A two-dimensional exciton moving across a magnetic field

An electron and a hole with mass ratio m_h/m_e = 4 have pseudomomentum K = 2 across a field B = 2, which puts their guiding centres K/B = 1 apart. In units with reduced mass and Coulomb coupling 1, their relative motion has H = ½(p + A)² + 0.32(x − 1)² + 0.32y² − 1/r, with A = (−0.6y, 0.6x). Enclose E, the lowest level, in the 2D continuum.

Bounds, including intermediate ones, are rounded outwards (lower ones down, upper ones up), and each ε up to which W ≥ 0 is proved is rounded down. Gaps and percentages come from the printed numbers.

Expanded, H = H₀ − 1/r with H₀ = ½p² + ½r² − 0.64x + 0.6L_z + 0.32. Its normal modes have Ω⁴ − 2.72Ω² + 0.4096 = 0, or Ω = 0.4 and 1.6. So its spectrum starts at E₀ = 1.

By the diamagnetic inequality, 0.48(p + A)² − 1/r ≥ −2/0.96. The rest of H is at least 0.161, so E ≥ −1.923. Giving 0.265p² to the attraction puts its level n = 1/2 at −2/0.53. Then H₀ − 0.265p² has Ω⁴ − 1.66Ω² + 0.0121 = 0, or Ω = 0.08557 and 1.286; and a classical minimum of −0.5551, so it's at least 0.130. Together, E ≥ −3.644. From above, the trial function e^(−λr) with n, m = 1/2, 0 has ⟨H⟩ = 0.5λ² − 2λ + 0.32 + 0.75/λ², and λ = 2.2 gives E ≤ −1.505.

To prove E ≥ ε, show that H − ε has no negative eigenvalue. For a share t of the kinetic energy, write H − ε = [t(p² + λ²)/2 − 1/r] + W. The bracket is diagonal in the Sturmians, which are Coulomb functions with the common exponent λ and ⟨1/r⟩ = 1. Its entries are tλn − 1, with n = radial nodes + |m| + ½, so only the first few are negative. If W ≥ 0, then W ≥ WP(PWP)⁻¹PW for any projector P (Aronszajn), and with P on a few Sturmians that leaves a finite matrix. For one function φ, with w = ⟨s, Wφ⟩ on each Sturmian s, the determinant changes sign, so that one negative eigenvalue is lifted, if ⟨φ, Wφ⟩ + Σw²/(tλn − 1) < 0. Sturmians left out of a table have w = 0.

Take t = 0.56, λ = 2.2 and ε = −1.588. Then H₀ − 0.28p² has Ω⁴ − 1.6Ω² + 0.0064 = 0, or Ω = 0.0633250 and 1.26332; and a classical minimum of −0.8064, so it's at least −0.14308. That is at least ε + tλ²/2 = −0.2328, so W ≥ 0. For the single Sturmian φ with n, m = 1/2, 0, which L_z annihilates,
  Wφ = [0.484/r − 0.512 + ½r² − 0.64x]φ.
The table has each operator's element between s and φ at λ = 1. By scaling, w is their sum with the weights −0.512/2.2 ≈ −0.23273, 0.5/2.2³ ≈ 0.046957 and −0.64/2.2² ≈ −0.13223, plus 0.484 for s = φ.
s (n, m) | overlap | r² | x | w | tλn − 1 | w²/(tλn − 1)
1/2, 0 | 1/2 | 3/4 | 0 | 0.4029 | −0.384 | −0.4227
3/2, 0 | −1/2 | −9/4 | 0 | 0.01071 | 0.848 | 1.4e-4
3/2, 1 | 0 | 0 | 3√2/8 | −0.07013 | 0.848 | 0.005800
3/2, −1 | 0 | 0 | 3√2/8 | −0.07013 | 0.848 | 0.005800
5/2, 0 | 0 | 9/4 | 0 | 0.1057 | 2.08 | 0.005371
5/2, 1 | 0 | 0 | −√6/8 | 0.04049 | 2.08 | 7.9e-4
5/2, −1 | 0 | 0 | −√6/8 | 0.04049 | 2.08 | 7.9e-4
7/2, 0 | 0 | −3/4 | 0 | −0.03522 | 3.312 | 3.7e-4
The last column and ⟨φ, Wφ⟩ = 0.4029 add up to −7.4e-4 < 0. That lifts the bracket's only negative entry, so E ≥ −1.588.

A mixture φ = Σ c·s does better, at t = 0.44, λ = 3 and ε = −1.56. Then H₀ − 0.22p² has Ω⁴ − 1.84Ω² + 0.04 = 0, or Ω = 0.148331 and 1.34833; and a classical minimum of −0.25344, so it's at least 0.49489. That covers ε + tλ²/2 = 0.42. With ⟨X⟩ for ⟨s, Xφ⟩ at λ = 3,
  w = ⟨s, Wφ⟩ = 1.68·n·c − 2.62⟨1⟩ + 0.5⟨r²⟩ − 0.64⟨x⟩, as L_z annihilates φ.
s (n, m) | c | ⟨1⟩ | ⟨r²⟩ | ⟨x⟩ | w | tλn − 1 | w²/(tλn − 1)
1/2, 0 | 6 | 1.16667 | 0.250000 | 0 | 2.1083 | −0.34 | −13.073
3/2, 0 | −1 | −1.5000 | −0.86111 | 0 | 0.97945 | 0.98 | 0.97890
3/2, 1 | 0 | 0 | 0 | 0.53033 | −0.33941 | 0.98 | 0.11755
3/2, −1 | 0 | 0 | 0 | 0.53033 | −0.33941 | 0.98 | 0.11755
5/2, 0 | 0 | 0.33333 | 1.0833 | 0 | −0.33167 | 2.3 | 0.0478
5/2, 1 | 0 | 0 | 0 | −0.44227 | 0.28305 | 2.3 | 0.0348
5/2, −1 | 0 | 0 | 0 | −0.44227 | 0.28305 | 2.3 | 0.0348
7/2, 0 | 0 | 0 | −0.58333 | 0 | −0.29167 | 3.62 | 0.0235
7/2, 1 | 0 | 0 | 0 | 0.096225 | −0.061584 | 3.62 | 0.00105
7/2, −1 | 0 | 0 | 0 | 0.096225 | −0.061584 | 3.62 | 0.00105
9/2, 0 | 0 | 0 | 0.11111 | 0 | 0.055555 | 4.94 | 6.25e-4
Here Σ cw = 11.67 and the last column sums to −11.72. Their total is negative, so E ≥ −1.56.

Now P takes all Sturmians with n ≤ N. The upper bound is Rayleigh–Ritz's in the same shells, with its own λ, and both are checked in interval arithmetic.
N | functions | λ | t | lower | upper | gap/binding | seconds, given λ
1/2 | 1 | 2.3 | 0.55 | −1.581 | −1.505 | 0.030 | 0.01
3/2 | 4 | 1.8 | 0.58 | −1.5463 | −1.5337 | 0.0050 | 0.01
5/2 | 9 | 2.5 | 0.53 | −1.5383 | −1.53616 | 8.4e-4 | 0.01
9/2 | 25 | 3 | 0.44 | −1.537158 | −1.537112 | 1.8e-5 | 0.02
13/2 | 49 | 3 | 0.44 | −1.5371306 | −1.5371292 | 5.5e-7 | 0.02
The binding energy obeys 2.5371292 ≤ E₀ − E ≤ 2.5371306, and relative gaps use its lower end. The earlier lower bounds fall short of the best upper one by 15% (diamagnetic inequality), 83% (shared kinetic energy), 2.0% (one-function projection) and 0.90% (mixture).

Perturbation theory from −2 adds 0.5075 at first order, and −0.03882 (|m| = 0) and −0.0336 (|m| = 1) at second order. Its total, −1.5649, is below the best lower bound by 1.1% of the binding energy.

Keeping only the lowest angular momenta, at N = 9/2 and the same λ, with t searched afresh:
max abs(m) | its weight in ψ at N = 13/2 (uncertified) | lower | upper
0 | 0.9920 | −1.549 | −1.516
1 | 0.0079 | −1.53728 | −1.53683
2 | 8.9e-5 | −1.537159 | −1.537106
3 | 1.7e-6 | −1.537158 | −1.537111

At N = 9/2 and λ = 3, a small t leaves more Sturmians with tλn < 1, and a large t makes W ≥ 0 fail sooner:
t | 1/(tλ) | W ≥ 0 is proved up to ε = | lower
0.04 | 8.33 | 0.792 | none found
0.1 | 3.33 | 0.477 | −1.53757
0.2 | 1.67 | −0.058 | −1.53724
0.44 | 0.758 | −1.486 | −1.537158
0.53 | 0.629 | −2.255 | −2.255

The best Ritz function's moments (uncertified), with the first trial's in brackets, are ⟨1/r⟩ ≈ 4.20 (4.40), ⟨x²⟩ ≈ 0.161 (0.155), ⟨y²⟩ ≈ 0.151 (0.155), ⟨x⟩ ≈ 0.0670 (0) and ⟨L_z⟩ ≈ −0.00331 (0).

Varying K/B, which leaves E₀ the same:
K/B | binding at least | at most
0.1 | 2.8332 | 2.8333
0.6 | 2.7284 | 2.7285
1 | 2.5371 | 2.5372
1.3 | 2.3313 | 2.3315

The lowest level of H + gx is concave in g, and its slope is the mean ⟨x⟩. So the chords between lower bounds at ±g and E ≤ −1.5371292 enclose that mean.
g | lower at g | lower at −g | mean ≥ | ≤
0.2 | −1.5259687 | −1.5529437 | 0.055 | 0.080
0.02 | −1.5358127 | −1.5384947 | 0.0658 | 0.0683
0.002 | −1.5369967 | −1.5372649 | 0.0662 | 0.0679
The exciton's velocity is dE/dK = 0.32·(1 − ⟨x⟩), so 0.29827 ≤ dE/dK ≤ 0.29882, against 0.32 without the field.